Two protons and four neutrons in the 0d5/2 shell with a delta force: bounds on the lowest I = 6, T = 1 level

Two protons and four neutrons occupy one j = 5/2 orbit, a finite basis of 12 states, as in the simplest model of ²²Ne on a ¹⁶O core. In MeV,
H = −2 n₀ − 1.63 n₁ − 0.46 n₂ − 0.91 n₃ − 0.19 n₄ − 1.43 n₅,
where n_J counts the pairs of angular momentum J = 0, …, 5 (isospin 1 for even J, 0 for odd). The pair energies are those of an attractive contact force whose spin-triplet strength is 1.5 times its singlet strength, scaled and rounded. Bound E, the lowest of the three levels with total spin I = 6 and isospin T = 1.

After allowing for any numerical error, bounds are rounded outwards (lower ones down, upper ones up), and the certificate's collected terms down. Gaps and percentages come from the printed numbers.

⟨H⟩ depends only on the mean n_J ≥ 0, so minimizing it under any conditions that every state obeys bounds E from below. There are 6·5/2 = 15 pairs, so E ≥ 15·(−2) = −30. Written as a sum over pairs, T² fixes Y = n₀ + n₂ + n₄ at T(T + 1)/2 + 3·6·4/8 = 10. Likewise I² fixes X = 2 n₁ + 6 n₂ + 12 n₃ + 20 n₄ + 30 n₅ at I(I + 1) + 6·4·j(j + 1) = 42 + 210 = 252. These sum rules give −17.92, at n₀ = 49/10, n₄ = 51/10 and n₅ = 5.

The square of the rank-k multipole operator (k = 2, …, 5) can't be negative. Recoupled into pairs, it is G_k = 6 + 2 Σ R_k(J) n_J ≥ 0, with R_k(J) = −6(−1)^J{5/2 5/2 J; 5/2 5/2 k} (a 6j symbol). The isovector one (k ≥ 1) is G′_k = 18 + 2 (Σ_(J even) − 3 Σ_(J odd)) R_k(J) n_J ≥ 0. The SO(5) quasi-spin Casimir gives n₀ = [(6 − v)(12 − v)/4 + t(t + 1) − 2]/6 at seniority v and reduced isospin t. State counting allows (v, t) = (4, 1) and (4, 0), with n₀ = 2/3 and 1/3, so 1/3 ≤ n₀ ≤ 2/3.

Of these 11 inequalities the minimum violates four. Each step imposes the violated one that raises the bound most. Bounds come from the unrounded minima.
1. Imposing n₀ ≤ 2/3 gives E ≥ −11.89, at n₀ = 2/3, n₂ = 127/21, n₄ = 23/7 and n₅ = 5. In its place, G₃ (which was −7.2) would give −15.04, G₅ (which was −4.0) would give −15.67 and G′₁ (which was −12) would give −15.78.
2. G′₁ = 18 − (70 n₀ − 186 n₁ + 46 n₂ − 66 n₃ − 10 n₄ + 150 n₅)/35 is −11.8 there. Imposing G′₁ ≥ 0 gives E ≥ −11.58, at n₀ = 2/3, n₁ ≈ 0.920, n₂ = 101/24, n₄ = 41/8 and n₅ ≈ 4.08.
Now all 11 hold. For a certificate, subtract the conditions with rounded multipliers, collect terms, and give all 15 pairs the lowest coefficient:
H ≥ H − 1.424 (2/3 − n₀) − 0.02656 G′₁ − 1.281 (Y − 10) − 0.01625 (X − 252)
≥ 15.4775 − 1.8039 n₀ − 1.8037 n₁ − 1.8036 n₂ − 1.1551 n₃ − 1.8036 n₄ − 1.8037 n₅
≥ 15.4775 − 15·1.8039 ≥ −11.59. The unrounded certificate, which isn't printed, proves the stronger −11.58.
Leaving out one group at a time, the linear program falls to −13.14 without seniority and to −11.89 without the G′_k, and can spare the even-rank G_k or the odd-rank G_k.

Trial states in this sector bound E from above. The best I = 6, T = 1 vector in 5 determinants (5 ms), with n_J ≈ 0.67, 0.71, 3.40, 0.94, 5.93, 3.34, gives E ≤ −10.82. (A state of greatest G₂ does as well, to two decimals.) The best vector's excess of 0.77 MeV over −11.59 comes from the certificate's terms (multiplier times value in the unrounded state), led by 0.6488·0.944 for n₃ (80%) and 0.02656·5.14 for G′₁ (18%). The other 2% is rounding and smaller terms.

For O of the form a†a†a† (T1) or a†a†a (T2), the three-body terms of O†O + OO† ≥ 0 cancel, which leaves 25 matrix conditions on the n_J, of size ≤ 6. Step 2 violates nine, above all T2 at rank 7/2 and isospin 1/2. That one implies −2 n₀ + 146 n₁ − 42 n₂ + 206 n₃ + 24 n₄ − 60 n₅ ≥ 0, where step 2 has −166, and this cut alone gives −11.42. With all 25, a minimum (uncertified) has n_J ≈ 0.67, 0.67, 3.76, 0.74, 5.57, 3.59.
conditions | E ≥ | gap | time
sum rules | −17.92 | 392% | <1 ms
linear program | −11.58 | 42% | <1 ms
+ T1 | −11.05 | 13% | 10 ms
+ T2 | −11.02 | 11% | 30 ms
Gaps to the upper bound are shares of the 1.81 MeV spread of the pair energies. So −11.02 ≤ E ≤ −10.82 MeV, with the lower bound from the T2 row, whose own certificate isn't printed.

Adding ⟨H⟩ ≤ −10.82 and extremizing each n_J encloses its mean in the true lowest state.
J | linear program | + T1, T2
0 | 0.33 to 0.67 | 0.55 to 0.67
1 | 0.16 to 1.78 | 0.39 to 0.91
2 | 2.09 to 4.69 | 3.11 to 3.95
3 | 0.00 to 1.17 | 0.72 to 1.09
4 | 4.98 to 7.25 | 5.44 to 6.22
5 | 2.80 to 4.09 | 3.21 to 3.60
An average state of this isospin has n₅ = 55/21, so the lowest one has at least 1.2 times as many J = 5 pairs.